Barta bounds for the 3dδ level of LiH³⁺ at R = 1.2

An electron in ℝ³ has H = −½Δ − 3/r_A − 1/r_B in atomic units, with A and B fixed 1.2 apart. With ξ = (r_A+r_B)/1.2 and η = (r_B−r_A)/1.2, 3dδ is ρ²e^(2iφ)f(ξ)g(η), in cylindrical ρ and φ, where f has no node and g has no node. We enclose its energy E without any integral.

Bounds are rounded outwards (lower ones down, upper ones up). Gaps come from the printed bounds.

The atomic ψ = ρ²e^(2iφ)exp(−r_A) has Hψ/ψ = −1/2 − 1/r_B, which has no floor. With both cusps, ρ²e^(2iφ)exp(−r_A − (1/3)r_B) has Hψ/ψ = −5/9 − (1/3)cos θ, where AB subtends θ at the electron, so −8/9 ≤ E ≤ −2/9.

For E = −(25/18)p², 2r_Ar_B(H−E) acts on fg as the sum of
X = −(ξ²−1)∂² − 6ξ∂ + p²(ξ²−1) − 4.8ξ and Y = −(1−η²)∂² + 6η∂ + p²(1−η²) − 2.4η.
X's lowest eigenvalue α and Y's lowest β grow with p and cancel at 3dδ, so α + β ≥ 0 at some p proves E ≥ −(25/18)p². By Barta's inequality they lie within the ranges of Xf/f and Yg/g for positive trial functions.

From below, take p = 0.785, t = (ξ−1)/(ξ+1) in [0,1), and f = (ξ+1)^(0.06) e^(−0.785ξ)h(t). Then Xf/f has the term (1.57×3.06 − 4.8)ξ ≥ 0.0042, and the rest is −0.2742 − 0.1236t − [t(1−t)²h″ + (3 − 5.02t − 1.12t²)h′]/h. Put h = exp(∫v dt) with v = 0.02. That makes the rest
−0.3342 − 0.0236t + 0.0232t² − 0.0004t³,
whose turning and end values are −0.3342 at t = 0, −0.3403 at 0.52 and −0.3350 at 1. Adding the ξ term's 0.0042, α ≥ −0.337.
Put g = exp(∫v dη) with v = 0.41 + 0.07η. Then Yg/g = 0.6162 − 2.4η − 0.6162η² − (1−η²)(0.2381 + 0.0574η + 0.0049η²) + 6η(0.41 + 0.07η)
= 0.3781 + 0.0026η + 0.0370η² + 0.0574η³ + 0.0049η⁴,
whose turning and end values are 0.3600 at η = −1, 0.3795 at −0.41, 0.3781 at −0.04 and 0.4800 at 1. So β ≥ 0.360, α + β ≥ 0.023, and E ≥ −(25/18)(0.785)² ≥ −0.8559. Here and below, coefficients are shown rounded, but each step and value uses the exact ones.

From above, take p = 0.781, and f = (ξ+1)^(0.072) e^(−0.781ξ)h(t). Then Xf/f has the term (1.562×3.072 − 4.8)ξ ≤ −0.001536, and the rest is −0.3285 − 0.1492t − [t(1−t)²h″ + (3 − 4.98t − 1.144t²)h′]/h. Put h = exp(∫v dt) with v = 0.025. That makes the rest
−0.4035 − 0.0253t + 0.0299t² − 0.0006t³,
whose turning and end values are −0.4035 at t = 0, −0.4089 at 0.43 and −0.3995 at 1. Adding the ξ term's −0.001536, α ≤ −0.401.
Put g = exp(∫v dη) with v = 0.407 + 0.057η. Then Yg/g = 0.6100 − 2.4η − 0.6100η² − (1−η²)(0.2226 + 0.0464η + 0.0032η²) + 6η(0.407 + 0.057η)
= 0.3873 − 0.0044η − 0.0486η² + 0.0464η³ + 0.0032η⁴,
whose turning and end values are 0.3000 at η = −1, 0.3874 at −0.04, 0.3771 at 0.70 and 0.3840 at 1. So β ≤ 0.388, α + β ≤ −0.013, and E ≤ −(25/18)(0.781)² ≤ −0.8471.

At p = 0.785, α's floor −0.337 becomes −0.40 without the coefficient 0.02. At p = 0.785, β's floor 0.360 becomes −1.98 without the coefficient 0.41 and −0.06 without the coefficient 0.07. Without (ξ+1)^(0.06), Xf/f would fall like −0.09ξ and give no bound.

Tuning p and the polynomials in the two exponents, of the listed degrees in t and η, gives these bounds on E. It starts from a fit to the finite-difference results below. The slack is how far the floors lie under α and β at the true p.
degrees | lower | upper | gap/(−E) | slack under α, β | time
0, 0 | −1.27 | −0.63 | 75% | 0.07, 3 | 4 ms
0, 1 | −0.889 | −0.834 | 6.5% | 0.07, 0.4 | 30 ms
1, 2 | −0.8509 | −0.8490 | 0.22% | 0.0005, 0.007 | 70 ms
1, 3 | −0.85019 | −0.84956 | 0.074% | 0.0005, 0.0001 | 70 ms
2, 4 | −0.8501332 | −0.8501288 | 0.00052% | 9×10⁻⁶, 1×10⁻⁵ | 80 ms
3, 6 | −0.850131168 | −0.850131146 | 2.6×10⁻⁶% | <10⁻⁶, <10⁻⁶ | 0.1 s

Finite differences, uncertified, give E ≈ −0.850131 and α = −β ≈ −0.3832. At degree 2, the best Yg/g touches its floor at −1.00 (weight 0.11) and 0.26 (weight 0.89), the weights being the Lagrange multipliers of the search for the highest floor. As a distribution these have ⟨η⟩ = 0.12 and ⟨η²⟩ = 0.17, against the true 0.12 and 0.15.